Bounds on the charge dispersion of a superconducting island with Josephson energy −15 cos φ + 25 cos 2φ + 12 cos 4φ

A superconducting island has H = 4(n − g)² + V in units of its charging energy e²/2C, with V = −15 cos φ + 25 cos 2φ + 12 cos 4φ. The phase φ has period 2π, and n = −i d/dφ counts Cooper pairs, with no cut-off. The offset charge is g. Bound the charge dispersion, Δ, which is the ground energy at g = ½ minus that at g = 0.

Bounds, including derived ones, are rounded outwards (lower ones down, upper ones up). The relative width of Δ's interval comes from the printed numbers.

Gauging g away makes ψ periodic at g = 0 and antiperiodic at g = ½. Let E₀ be the lowest periodic level, and E₊ and E₋ the lowest even and odd antiperiodic ones, so that Δ = min(E₊, E₋) − E₀. In z = cos φ, V = 96z⁴ − 46z² − 15z − 13. Each of these states has the sign of a known function G, so μₜ = ∫zᵗ Gψ dφ are moments of a positive measure (Handy and Bessis). Write (H − E)Gh = GR, with primes for d/dz. Then ∫GRψ = 0 for h = zᵗ is their recursion, and their Hankel minors are nonnegative.
For E₀, with G = 1 and μ₀ = 1:
  R = (4z² − 4)h″ + 4zh′ + (96z⁴ − 46z² − 15z − 13 − E)h
  96μₜ₊₄ − 46μₜ₊₂ − 15μₜ₊₁ + [(4t² − 13) − E]μₜ − 4t(t − 1)μₜ₋₂ = 0
  μ₄ = (13 + E + 15μ₁ + 46μ₂)/96
  μ₅ = (9μ₁ + Eμ₁ + 15μ₂ + 46μ₃)/96
  μ₆ = (683 + 23E + 345μ₁ + 914μ₂ + 48Eμ₂ + 720μ₃)/4608
  μ₂μ₄ − μ₃² = (13μ₂ + Eμ₂ + 15μ₁μ₂ + 46μ₂² − 96μ₃²)/96 ≥ 0
For E₊, with G = cos(φ/2) and μ₀ = 1:
  R = (4z² − 4)h″ + (8z − 4)h′ + (96z⁴ − 46z² − 15z − 12 − E)h
  96μₜ₊₄ − 46μₜ₊₂ − 15μₜ₊₁ + [4(t² + t − 3) − E]μₜ − 4tμₜ₋₁ − 4t(t − 1)μₜ₋₂ = 0
  μ₄ = (12 + E + 15μ₁ + 46μ₂)/96
  μ₅ = (4 + 4μ₁ + Eμ₁ + 15μ₂ + 46μ₃)/96
  μ₆ = (660 + 23E + 729μ₁ + 482μ₂ + 48Eμ₂ + 720μ₃)/4608
  μ₂μ₄ − μ₃² = (12μ₂ + Eμ₂ + 15μ₁μ₂ + 46μ₂² − 96μ₃²)/96 ≥ 0
For E₋, with G = sin(φ/2) and μ₀ = 1:
  R = (4z² − 4)h″ + (8z + 4)h′ + (96z⁴ − 46z² − 15z − 12 − E)h
  96μₜ₊₄ − 46μₜ₊₂ − 15μₜ₊₁ + [4(t² + t − 3) − E]μₜ + 4tμₜ₋₁ − 4t(t − 1)μₜ₋₂ = 0
  μ₄ = (12 + E + 15μ₁ + 46μ₂)/96
  μ₅ = (−4 + 4μ₁ + Eμ₁ + 15μ₂ + 46μ₃)/96
  μ₆ = (660 + 23E − 39μ₁ + 482μ₂ + 48Eμ₂ + 720μ₃)/4608
  μ₂μ₄ − μ₃² = (12μ₂ + Eμ₂ + 15μ₁μ₂ + 46μ₂² − 96μ₃²)/96 ≥ 0

An h with R > 0 contradicts this, and so excludes E. For G = 1 and E = −11,
  h = −z⁶ + 2z⁴ + 1.1z³ − 0.04z² − 1.33z − 1.17
  h′ = −6z⁵ + 8z³ + 3.3z² − 0.08z − 1.33
  h″ = −30z⁴ + 24z² + 6.6z − 0.08
  R = −96z¹⁰ + 238z⁸ + 120.6z⁷ − 237.84z⁶ − 208.28z⁵ + 117.02z⁴ + 99.18z³ − 22.79z² − 11.51z + 2.66
R is positive for −1 < z < 1, with minimum 0.063 at z ≈ 0.929. Here h changes sign at z ≈ −0.935. Kept only where h < 0, so that hR < 0, the test function is a trial state of energy below E, so E₀ < −11.
For G = cos(φ/2) and E = −13.4,
  h = z⁶ − 1.9z⁴ − 0.6z³ + 0.46z + 1.37
  h′ = 6z⁵ − 7.6z³ − 1.8z² + 0.46
  h″ = 30z⁴ − 22.8z² − 3.6z
  R = 96z¹⁰ − 228.4z⁸ − 72.6z⁷ + 256.8z⁶ + 76.26z⁵ − 134.14z⁴ − 20.4z³ + 28.48z² − 1.826z + 0.078
R is positive for −1 < z < 1, with minimum 0.041 at z ≈ 0.633. As h > 0 too, the local energy E + R/h exceeds E, and E₊ > −13.4 (Barta).
The table has the best bounds found as more moments are used, each with an exactly checked h. Diagonalization guides the search for E.

moments up to | E₀ | E₊ | E₋ | Δ | seconds
z⁴ | [−26.5, 52.3] | [−25.5, 53.2] | [−25.5, 53.5] | ≤ 79.7 | 0.09
z⁶ | [−23.4, −3.7] | [−20.5, −5.4] | [−18.3, 1.9] | ≤ 18 | 0.1
z⁸ | [−16.1, −8.4] | [−15.9, −8.2] | [−15.3, −7.2] | ≤ 7.9 | 0.1
z¹⁰ | [−14.0, −11.2] | [−13.18, −12.0] | [−13.1, −11.1] | ≤ 2 | 0.1
z¹² | [−12.90, −12.56] | [−12.89, −12.54] | [−12.13, −11.88] | ≤ 0.36 | 0.1
z¹⁶ | [−12.7329, −12.7261] | [−12.7198, −12.7142] | [−12.0068, −12.0039] | [0.0063, 0.0187] | 0.3
z²⁰ | [−12.729518, −12.729453] | [−12.717096, −12.717052] | [−12.005352, −12.005335] | [0.012357, 0.012466] | 0.4
z²⁴ | [−12.72948544, −12.72948507] | [−12.71707354, −12.71707332] | [−12.00534312, −12.00534305] | [0.01241153, 0.01241212] | 0.5

The last interval for Δ has a width of 4.8×10⁻⁵ times its midpoint. At g = ½ the ground state is even about φ = 0 in this gauge, and the first excitation energy lies in [0.71173020, 0.71173049].

The same method gives Δ as the capacitance is scaled, with V and the unit of energy kept.

factor | Δ
0.5 | [0.1626436, 0.1626523]
1 | [0.01241153, 0.01241212]
2 | [0.000259009, 0.000259064]
3 | [0.0000116099, 0.0000116118]